The 3dδ level of PO²²⁺ at R = 1 bohr

An electron in ℝ³ has H = −½Δ − 15/r_A − 8/r_B in atomic units, with A and B fixed 1 apart. In ξ = r_A+r_B and η = r_B−r_A, 3dδ has axial angular momentum m = 2, no node in ξ and no node in η. We enclose the 3dδ eigenvalue E.

Bounds are rounded outwards (lower ones down, upper ones up). Gaps and percentages come from the printed numbers, unless stated otherwise.

At R = 0 the level is the 3d state of charge 23, at −529/18. At large R, 3dδ becomes A's n = 3 parabolic state with n₁ = 0, n₂ = 0, at −25/2.

With E = −2p², 2r_Ar_B(H−E) splits into
X = −∂(ξ²−1)∂ + 4/(ξ²−1) + p²(ξ²−1) − 23ξ on ξ > 1 and Y = −∂(1−η²)∂ + 4/(1−η²) + p²(1−η²) − 7η on |η| < 1.
Let α be X's lowest eigenvalue, and β Y's lowest. Both grow with p, and they cancel at the p of 3dδ. So any p and λ with α ≥ λ ≥ −β prove E ≥ −2p², and the reverse inequalities prove the reverse.

For a lower bound take p = 3.16 and λ = −12.4, and put ν = 23/2p = 575/158 and x = 6.32(ξ−1). Expand in Laguerre functions, f = x e^(−x/2) Σ cₖLₖ⁽²⁾(x), whose squared norms go as the binomials C(k+2,2). X is the diagonal 12.64(k+3/2) − ν(ν−1) − 23, plus D†D with D = x d/dx + x/2 − 417/158, minus 12.64/(x+12.64). D†D is a sum of squares that link neighbouring k. The last term is −1 plus more squares, since f²x/(x+12.64) is the minimum of (f−d)² + xd²/12.64 over a second series d with coefficients dₖ. Dropping the squares that reach k ≥ 2 can only lower X + 12.4. It leaves a diagonal tail ≥ 23.0 and this form, exact in the proof and rounded here:
−2.245c₀² + 31.19c₁² + (1.639c₀ + 3c₁)² + (c₀ − d₀)² + 3(c₁ − d₁)² + 0.2373(d₀ − d₁)².
Gaussian elimination, here and below on the exact form, gives the pivots 1.24 (d₀), 0.634 (c₀), 3.13 (d₁), 4.32 (c₁). Each negative one counts an eigenvalue under λ, and with no negative pivot, α ≥ −12.4.

On series Σ (2l+1)uₗPₗ⁽²⁾(η) of associated Legendre functions, Y − 12.4 has the form Σ C(l+2,4)[(2l+1)(l²+l−19.4)uₗ² + 7(l+3)(uₗ−uₗ₊₁)² + 9.9856(l+3)(l+4)(uₗ−uₗ₊₂)²/(2l+3)]. Dropping the squares that reach l ≥ 8 leaves a tail ≥ 52.6 and this symmetric 6×6 band matrix:
l | diagonal | to l+1 | to l+2 | pivot
2 | 10.80 | −35 | −42.80 | 10.8
3 | 219.0 | −210 | −233.0 | 106
4 | 1831 | −735 | −762.5 | 509
5 | 8945 | −1960 | −1936 | 3981
6 | 27699 | −4410 | – | 22095
7 | 75520 | – | – | 72690
With no negative pivot, β ≥ 12.4 and E ≥ −2(3.16)² ≥ −19.98.

For an upper bound keep every square, but set the coefficients with k ≥ 2 or l ≥ 8 to zero, which can only raise α and β. At p = 3.14, λ = −12.5 and ν = 575/157, X + 12.5 gives
−2.411c₀² + 30.45c₁² + (1.662c₀ + 3c₁)² + 3(0.6624c₁)² + (c₀ − d₀)² + 3(c₁ − d₁)² + 0.2389(d₀ − d₁)² + 0.9554d₁²,
which is about −0.93 at (d₀, c₀, d₁, c₁) = (6, 8, 0, −1), so α < −12.5. Y − 12.5 gives Σ C(l+2,4)[(2l+1)(l²+l−19.5)uₗ² + 7(l+3)(uₗ−uₗ₊₁)² + 9.8596(l+3)(l+4)(uₗ−uₗ₊₂)²/(2l+3)], which is about −5117 at (u₂, u₃, u₄, u₅, u₆, u₇) = (100, 23, 6, 1, 0, 0). So β < 12.5 and E < −19.71.

Keeping N Laguerre and L Legendre terms, and tuning p, gives these bounds on E. The spreads are the distances between the two bounds on α, and on β, at the true p.
N | L | α spread | β spread | lower | upper | gap/(−E) | time
0 | 0 | – | – | −45.0 | none | – | 7 ms
2 | 2 | 0.02 | 10 | −34.5 | −19.2 | 77% | 10 ms
2 | 4 | 0.02 | 0.6 | −20.43 | −19.80 | 3.2% | 10 ms
2 | 6 | 0.02 | 0.003 | −19.843 | −19.823 | 0.10% | 20 ms
3 | 8 | 2×10⁻⁵ | 6×10⁻⁶ | −19.827487 | −19.827466 | 0.00011% | 10 ms
4 | 10 | 2×10⁻⁷ | 4×10⁻⁹ | −19.82747051 | −19.82747035 | 8.1×10⁻⁷% | 10 ms
The first row, with no squares, solves 6p + 11.5/p − 132.25/p² = 25. With long cuts but one whole group of squares omitted, the bound is −31.4 without p²(1−η²) (58% too low), −24.4 without 7(1−η) (23% too low), −21.5 without D†D (8.4% too low) and −20.02 without the differences of the dₖ (0.97% too low).

Uncertified, the eigenfunctions of X and Y for 3dδ have ⟨ξ⟩ = 1.597, ⟨ξ²⟩ = 2.662, ⟨η⟩ = 0.435 and ⟨η²⟩ = 0.290. So ⟨1/r_A⟩ = 2(1.597 + 0.435)/(2.662 − 0.290) = 1.71, ⟨1/r_B⟩ = 2(1.597 − 0.435)/(2.662 − 0.290) = 0.980. Their unrounded values give ⟨−½Δ⟩ = 13.7 and, by the virial theorem, dE/dR = 6.1.

Stretching PO²²⁺ in 3dδ, cuts that reach a gap of 0.01% before rounding give:
R | p | N | L | E
0.5 | 1.7 | 3 | 5 | [−24.179, −24.177]
1 | 3.1 | 3 | 7 | [−19.828, −19.827]
1.5 | 4.5 | 3 | 8 | [−17.606, −17.605]
2.5 | 7.0 | 3 | 10 | [−15.641, −15.639]
4 | 11 | 3 | 13 | [−14.484, −14.483]
8 | 21 | 2 | 18 | [−13.499, −13.497]